Blume–Emery–Griffiths model on the body-centred tetragonal lattice, with J₁, J₂, J₃, J₄, K₁ and D

The infinite body-centred tetragonal lattice consists of the integer points (x, y, z) with all three coordinates even or all odd, with metric R² = x² + y² + 3z². Each site has a spin S = 0 or ±1, and H = Σ J SᵢSⱼ + Σ K Sᵢ²Sⱼ² + Σ D Sᵢ², counting each pair once, with couplings labelled by symmetry class.

class | R² | example | pairs per site
1 | 4 | (0,0,0) to (2,0,0) | 2
2 | 5 | (0,0,0) to (1,1,1) | 4
3 | 8 | (0,0,0) to (2,2,0) | 2
4 | 12 | (0,0,0) to (0,0,2) | 1

Bound the ground-state energy per site, E₀, for (J₁, J₂, J₃, J₄, K₁, D) = (3, 1, 1, 1, −2, 2), (3, 1, 2, −1, 3, 4), (8, −6, 2, 1, 7, −4) and (−10, −7, 10, −4, 2, 25).

With spatial averages Q = ⟨S²⟩, C = ⟨SᵢSⱼ⟩ and X = ⟨Sᵢ²Sⱼ²⟩, the energy per site is E = 2J₁C₁ + 4J₂C₂ + 2J₃C₃ + J₄C₄ + 2K₁X₁ + DQ. An inequality that holds in every state of a small cluster can be averaged over all the cluster's symmetry images. That makes it a linear constraint on these moments in any configuration, periodic or not. Below, a, b, c, … are the values on a cluster's sites, in order, and brackets give the classes of their pairs. Each step adds a constraint that the last optimum violates, and minimizes E again. The steps were picked from a wider search, with the final certificate known.

For (3, 1, 1, 1, −2, 2), E = 2Q + 6C₁ + 4C₂ + 2C₃ + C₄ − 4X₁. Term by term, E ≥ −17 at the moments (Q, C₁, C₂, C₃, C₄, X₁) = (0, −1, −1, −1, −1, 1).
On the pair a (0,0,0), b (2,2,0) [in class 3], a² + b² + 2ab ≥ 0 in all 3² states, so L₁ = Q + C₃ ≥ 0. It was −1 at the last optimum; now linear programming gives E ≥ −15 at (0, −1, −1, 0, −1, 1).
On (0,0,0), (0,0,2) [in class 4], a² + b² + 2ab ≥ 0 in all 3² states, so L₂ = Q + C₄ ≥ 0. It was −1, but (1, −1, −1, −1, −1, 1) still reaches −15.
On the triangle a (0,0,0), b (2,0,0), c (1,1,1) [ab in class 1; ac, bc in 2], a² + b² + ab + ac + bc − a²b² ≥ 0 in all 3³ states, so L₃ = 2Q + C₁ + 2C₂ − X₁ ≥ 0. It was −2; now E ≥ −11 at (1, −1, 0, −1, −1, 1).
On (0,0,0), (2,0,0), (0,2,0) [ab, ac in 1; bc in 3], 2a² + b² + c² + 2ab + 2ac + 2bc − a²b² − a²c² ≥ 0 in all 3³ states, so L₄ = 2Q + 2C₁ + C₃ − X₁ ≥ 0. It was −2; now E ≥ −7 at (1, −1, −1/2, 0, −1, 0).
The certificate is E + 7 = 2L₃ + 2L₄ + 6(1 − Q) + (1 + C₄), in which no term is negative. From above, a search of periodic cells suggests S = −1 where x + y + z ≡ 0, 1 mod 4; otherwise S = +1 (4-site cell). Per cell SᵢSⱼ sums to −8 over 8, 0 over 16, 8 over 8 and −4 over 4 pairs, and the moments are (1, −1, 0, 1, −1, 1), so E₀ = −7.
Relative to the ordering energy (a uniformly random configuration’s energy minus this one’s), −4/9 + 7 = 59/9, the gap went 153%, 122%, 122%, 61%, 0, and dropping one constraint reopens it to 61% (L₃) or 61% (L₄). The simpler choice of S = −1 where x − y ≡ 0 mod 4; otherwise S = +1 (2-site cell) has moments (1, −1, 0, 1, 1, 1), so the certificate's nonzero term is 1 + C₄ = 2, and it lies 2 above the lower bound.

For (3, 1, 2, −1, 3, 4), E = 4Q + 6C₁ + 4C₂ + 4C₃ − C₄ + 6X₁. With L₁ to L₄, E ≥ −7 at (1, −1/2, −3/4, −1, 1, 0).
On (0,0,0), (2,0,0) [in class 1], ab + a²b² ≥ 0 in all 3² states, so L₅ = C₁ + X₁ ≥ 0. It was −1/2; now E ≥ −5 at (1, 0, −1, −1, 1, 0).
On (0,0,0), (2,2,0), (1,1,1) [ac, bc in 2; ab in 3], a² + b² + 2ab + ac + bc ≥ 0 in all 3³ states, so L₆ = Q + C₂ + C₃ ≥ 0. It was −1; now E ≥ −1 at (0, 0, 0, 0, 1, 0).
On the sites of L₂, the integer N = a−b has ⟨N⟩ = 0 and ⟨N²⟩ = 2Q − 2C₄, so N(N−1) ≥ 0 gives L₇ = Q − C₄ ≥ 0. It was −1, but (1, −1/2, −1/2, −1/2, 1, 1/2) still reaches −1.
On the sites of L₅, −a² − b² + a²b² ≥ −1 in all 3² states, so L₈ = 1 − 2Q + X₁ ≥ 0. It was −1/2; now E ≥ −2/3 at (2/3, −1/3, −1/3, −1/3, 2/3, 1/3).
On the square a (0,0,0), b (2,0,0), c (0,2,0), d (2,2,0), add these lines, whose means follow the arrows:
  a² + b² + c² + d² → 4Q
  2(ab + ac + bd + cd) → 8C₁
  2(ad + bc) → 4C₃
Over 3⁴ states the least sum is 0, so L₉ = Q + 2C₁ + C₃ ≥ 0. It was −1/3; now E ≥ −3/5 at (3/5, −1/5, −2/5, −1/5, 3/5, 1/5).
On the sites of L₃, 2c² + ab + 2ac + 2bc + a²b² ≥ 0 in all 3³ states, so L₁₀ = 2Q + C₁ + 4C₂ + X₁ ≥ 0. It was −2/5; now E ≥ −4/7 at (4/7, −1/7, −2/7, −2/7, 4/7, 1/7).
On the tetrahedron a (0,0,0), b (2,0,0), c (0,2,0), d (1,1,1) [ab, ac in 1; bd, cd in 2; bc in 3], −a² + bc + bd + cd + a²b² + a²c² ≥ −1 in all 3⁴ states, so L₁₁ = 1 − Q + 2C₂ + C₃ + 2X₁ ≥ 0. It was −1/7; now E ≥ −1/2 at (1/2, −1/8, −1/4, −1/4, 1/2, 1/8).
The certificate is E + 1/2 = 5L₅ + 3L₆ + L₇ + (1/2)L₉ + (1/2)L₁₁. Take S = −1 at (0,0,0), (3,3,1); S = +1 at (2,2,0), (1,1,1); otherwise S = 0, with periods (0,0,2), (4,0,0), (0,4,0) (8-site cell). Per cell SᵢSⱼ sums to 0 over 16, 0 over 32, −8 over 16 and 4 over 8 pairs, and the moments are (1/2, 0, 0, −1/2, 1/2, 0), so E₀ = −1/2.
Relative to the ordering energy, 16/3 + 1/2 = 35/6, the gap went 111%, 77%, 8.6%, 8.6%, 2.9%, 1.7%, 1.2%, 0, and dropping one constraint reopens it to 7.8% (L₅), 8.6% (L₆), 8.6% (L₇), 2.9% (L₉) or 1.2% (L₁₁). The simpler choice of S = 0 everywhere has moments (0, 0, 0, 0, 0, 0), so the certificate's nonzero term is L₁₁ = 1, and it lies (1/2)·1 = 1/2 above the lower bound.

For (8, −6, 2, 1, 7, −4), E = −4Q + 16C₁ − 24C₂ + 4C₃ + C₄ + 14X₁. With L₁ to L₁₁, E ≥ −57/2 at (1/2, 0, 1, −1/2, −1/2, 0).
On the sites of L₃, (a+b−2c)(a+b−2c−1) ≥ 0 gives L₁₂ = 3Q + C₁ − 4C₂ ≥ 0. It was −5/2; now E ≥ −15 at (1, −1, 1/2, 1, −1, 1).
On the tetrahedron a (0,0,0), b (2,0,0), c (1,−1,1), d (1,1,1) [ab, cd in 1; ac, ad, bc, bd in 2], N = a+b−c−d has ⟨N⟩ = 0 and ⟨N²⟩ = 4Q + 4C₁ − 8C₂, so N(N−1) ≥ 0 gives L₁₃ = Q + C₁ − 2C₂ ≥ 0. It was −1; now E ≥ −21/2 at (1/2, 0, 1/4, −1/2, −1/2, 0).
On a (0,0,0), b (2,0,0), c (0,2,0), d (2,2,0), e (1,1,1), add:
  2(ab + ac + bd + cd) → 8C₁
  −2(ae + be + ce + de) → −8C₂
  2(ad + bc) → 4C₃
  a²b² + a²c² + b²d² + c²d² → 4X₁
Over 3⁵ states the least sum is −2, so L₁₄ = 1 + 4C₁ − 4C₂ + 2C₃ + 2X₁ ≥ 0. It was −1; now E ≥ −17/2 at (1/2, 0, 1/4, 0, −1/2, 0).
On the octahedron a (1,1,−1), b (0,0,0), c (2,0,0), d (0,2,0), e (2,2,0), f (1,1,1), add:
  8(a² + f²) + 4(b² + c² + d² + e²) → 32Q
  9(bc + bd + ce + de) → 36C₁
  −12(ab + ac + ad + ae + bf + cf + df + ef) → −96C₂
  8(be + cd) → 16C₃
  16af → 16C₄
  b²c² + b²d² + c²e² + d²e² → 4X₁
Over 3⁶ states the least sum is 0, so L₁₅ = 8Q + 9C₁ − 24C₂ + 4C₃ + 4C₄ + X₁ ≥ 0. It was −4; now E ≥ −15/2 at (1/2, 0, 1/4, 0, 1/2, 0).
The certificate is E + 15/2 = (21/4)L₅ + 2L₇ + 7L₈ + 2L₁₃ + (1/2)L₁₄ + (3/4)L₁₅. Take S = −1 where x − y ≡ 0 mod 8; S = +1 for 4; otherwise S = 0 (4-site cell). Per cell SᵢSⱼ sums to 0 over 8, 4 over 16, 0 over 8 and 2 over 4 pairs, which matches the optimum, so E₀ = −15/2.
Relative to the ordering energy, 32/9 + 15/2 = 199/18, the gap went 190%, 68%, 27%, 9.0%, 0, and dropping one constraint reopens it to 7.9% (L₅), 54% (L₈), 11% (L₁₃), 2.7% (L₁₄) or 9.0% (L₁₅). Dropping just L₇ costs nothing. For general couplings the multipliers are (10J₂ + 7J₄ + 28K₁ + 7D − 4J₁ − 10J₃)/12 on L₅, (2J₃ + 4K₁ + D − 4J₁ − 2J₂ − 2J₄)/3 on L₇, (2K₁ − 2J₁ − 4J₂ − 2J₃ − J₄ − D)/3 on L₈, (8J₁ − 2J₂ − 10J₃ − 2J₄ − 8K₁ − 2D)/3 on L₁₃, (4J₁ + 2J₂ + 4J₃ − J₄ − 4K₁ − D)/6 on L₁₄ and (2J₃ + J₄ + 4K₁ + D − 4J₁ − 2J₂)/12 on L₁₅. Varying D alone, the proof holds for −10 ≤ D ≤ −1.

For (−10, −7, 10, −4, 2, 25), E = 25Q − 20C₁ − 28C₂ + 20C₃ − 4C₄ + 4X₁. With L₁ to L₁₅, E ≥ −36 at (1, 1, 3/4, −1, 1, 1).
On the sites of L₆, a² + b² + 2ab − ac − bc ≥ 0 in all 3³ states, so L₁₆ = Q − C₂ + C₃ ≥ 0. It was −3/4; now E ≥ −49/2 at (1/2, 1, 5/8, 1/8, 1/2, 0).
On (0,0,0), (1,1,1) [in class 2], (b−a)(b−a−1) ≥ 0 gives L₁₇ = Q − C₂ ≥ 0. It was −1/8; now E ≥ −47/2 at (1/2, 1, 1/2, 0, 1/2, 0).
On the sites of L₅, −ab + a²b² ≥ 0 in all 3² states, so L₁₈ = −C₁ + X₁ ≥ 0. It was −1; now E ≥ −111/5 at (1, 1, 9/10, −1/10, 1, 1).
On the sites of L₆, a² + b² + 2c² + 2ab − 3ac − 3bc ≥ 0 in all 3³ states, so L₁₉ = 2Q − 3C₂ + C₃ ≥ 0. It was −4/5; now E ≥ −19 at (1, 1, 1/2, −1/2, 1, 1).
On the sites of L₆, ab − ac − bc ≥ −1 in all 3³ states, so L₂₀ = 1 − 2C₂ + C₃ ≥ 0. It was −1/2; now E ≥ −18 at (2/3, 1, 1/3, −1/3, 2/3, 1).
On the square a (0,0,0), b (2,0,0), c (0,2,0), d (2,2,0) [ab, ac, bd, cd in 1; ad, bc in 3], N = b+c−a−d has ⟨N⟩ = 0 and ⟨N²⟩ = 4Q − 8C₁ + 4C₃, so N(N−1) ≥ 0 gives L₂₁ = Q − 2C₁ + C₃ ≥ 0. It was −5/3; now E ≥ −4 at (4/7, 1/7, 2/7, −2/7, 4/7, 1/7).
On a (0,−2,0), b (−2,0,0), c (0,0,0), d (2,0,0), e (0,2,0), f (−1,−1,1), g (1,−1,1), k (−1,1,1), l (1,1,1), add:
  2(a² + b² + d² + e²) + f² + g² + k² + l² − 4c² → 8Q
  −(fg + fk + gl + kl) − 4(ac + bc + cd + ce) → −20C₁
  cf + cg + ck + cl − 4(af + ag + bf + bk + dg + dl + ek + el) → −28C₂
  4(ab + ad + be + de) + 2(fl + gk) → 20C₃
  2(a²c² + b²c² + c²d² + c²e²) + f²g² + f²k² + g²l² + k²l² → 12X₁
Over 3⁹ states the least sum is −8, so L₂₂ = 2 + 2Q − 5C₁ − 7C₂ + 5C₃ + 3X₁ ≥ 0. It was −4/7; now E ≥ −10/3 at (2/3, 1/6, 1/3, −1/3, 2/3, 1/2).
The certificate is E + 10/3 = 4L₇ + (1/3)L₁₆ + (17/3)L₁₉ + (2/3)L₂₀ + (20/3)L₂₁ + (4/3)L₂₂. Take S = −1 where y ≡ 0, 1 mod 6; S = +1 for 3, 4; otherwise S = 0 (6-site cell). Per cell SᵢSⱼ sums to 2 over 12, 8 over 24, −4 over 12 and 4 over 6 pairs, which matches the optimum, so E₀ = −10/3.
Relative to the ordering energy, 166/9 + 10/3 = 196/9, the gap went 150%, 97%, 93%, 87%, 72%, 67%, 3.1%, 0, and dropping one constraint reopens it to 9.2% (L₇), 0.24% (L₁₆), 3.2% (L₁₉), 1.3% (L₂₀), 58% (L₂₁) or 3.1% (L₂₂). As X₁ = 1/2 + (1/2)L₁₆ − (1/6)L₁₉ − (7/6)L₂₀ − (5/6)L₂₁ + (1/3)L₂₂, any configuration within ε of E₀ has 1/2 − (7/4)ε ≤ X₁ ≤ 1/2 + (3/2)ε.

The searches whose results were kept took 0.5 s.